A Delsarte–Yudin test of the axes through a cyclic code of length 24 and dimension 7 over GF(2) as a ground state of −ln r on ℝP²³

N = 64 undirected axes in ℝ²⁴ act as classical particles. Two at an angle θ have the distance r = sin θ. The energy E sums −ln r over all 2016 pairs, and E₀ is its minimum. The candidate is the axes through the sequences of length 24 over GF(2) that obey the linear recurrence with characteristic polynomial z⁷ + z⁴ + z³ + 1, with each symbol replaced by ±1 and the whole vector normalized.

Bounds are rounded outwards (lower ones down, upper ones up). Unlike other decimals, differences from a bound (also as percentages) use its printed value, and shares of the slack are rounded so that they add up.

Words that differ in w places have the inner product 1 − (1/12)w. The code is linear, and listing it gives each word's partners as 4 at w = 6, 3 at w = 8, 12 at w = 10, 88 at w = 12, 12 at w = 14, 3 at w = 16, 4 at w = 18, 1 at w = 24. Opposite points share an axis, so the counts at ± each inner product are added and halved.

With t = cos²θ, a pair has f(t) = −½ ln(1 − t). The zonal polynomials of ℝP²³ are P₁ = (24t − 1)/23, P₂ = (728t² − 156t + 3)/575, P₃ = (1792t³ − 840t² + 84t − 1)/1035, … Decimals are calculated from unrounded values, and then rounded.
t | partners n | f | P₁ | P₂ | P₃
0 | 44 | 0 | −1/23 | 3/575 | −1/1035
1/36 | 12 | 0.014085 | −1/69 | −5/3726 | 211/301806
1/9 | 3 | 0.058892 | 5/69 | −433/46575 | 307/754515
1/4 | 4 | 0.14384 | 5/23 | 19/1150 | −1/230
So E/N = ½ Σ n f = 0.46053. The candidate's structure factors S_k = 1 + Σ n P_k are S₁ = 0, S₂ = 19432/15525, S₃ = 238856/251505, so it's a 1-design. Any configuration's S_k are sums of squares, and for h = Σ c_k P_k,
2E/N = 64c₀ − h(1) + Σ n (f − h) + Σ_(k≥1) c_k S_k.
A bound needs h ≤ f and c₁, c₂, … ≥ 0.

Interpolating f at its own 0, 1/36, 1/36, 1/9, 1/9, 1/4, 1/4 gives Newton coefficients 0, 0.50708, 0.25956, 0.1898, 0.15775, 0.16154, 0.17443, and h = 0.022211 + 0.54165 P₁ + 0.28802 P₂ + 0.19823 P₃ + 0.13862 P₄ + 0.077626 P₅ + 0.023366 P₆. It proves E₀/N ≥ 0.0658, and misses the candidate by (c₂S₂ + c₃S₃ + c₄S₄ + c₅S₅ + c₆S₆)/2 ≈ 0.395.

With S₁ = 0 the 63 partners have the mean t = 5/189, so Jensen's inequality suggests a tangent nearby. At t = 1/30, f = 0.016951 and f′ = 0.51724, so the tangent is h = 0.021261 + 0.49569 P₁. The slack f − h = (t − 1/30)² f⁽²⁾(ξ)/2 is nonnegative, like every derivative of f. Hence E₀/N ≥ (64c₀ − h(1))/2 ≈ (64 × 0.021261 − 0.51695)/2, and
0.4218 ≤ E₀/N ≤ 0.4606.

These bounds differ by 0.0388, which is 16% of the 0.239 saved over random positions. Of the slack, 16.6% comes from t = 0, 0.1% from t = 1/36, 6.6% from t = 1/9 and 76.7% from t = 1/4. The candidate is not a ground state: numerical descent reaches a verified E/N ≤ 0.4230, which is below the candidate's E/N by 0.0375, or 97% of the gap. So 0.4218 ≤ E₀/N ≤ 0.4230.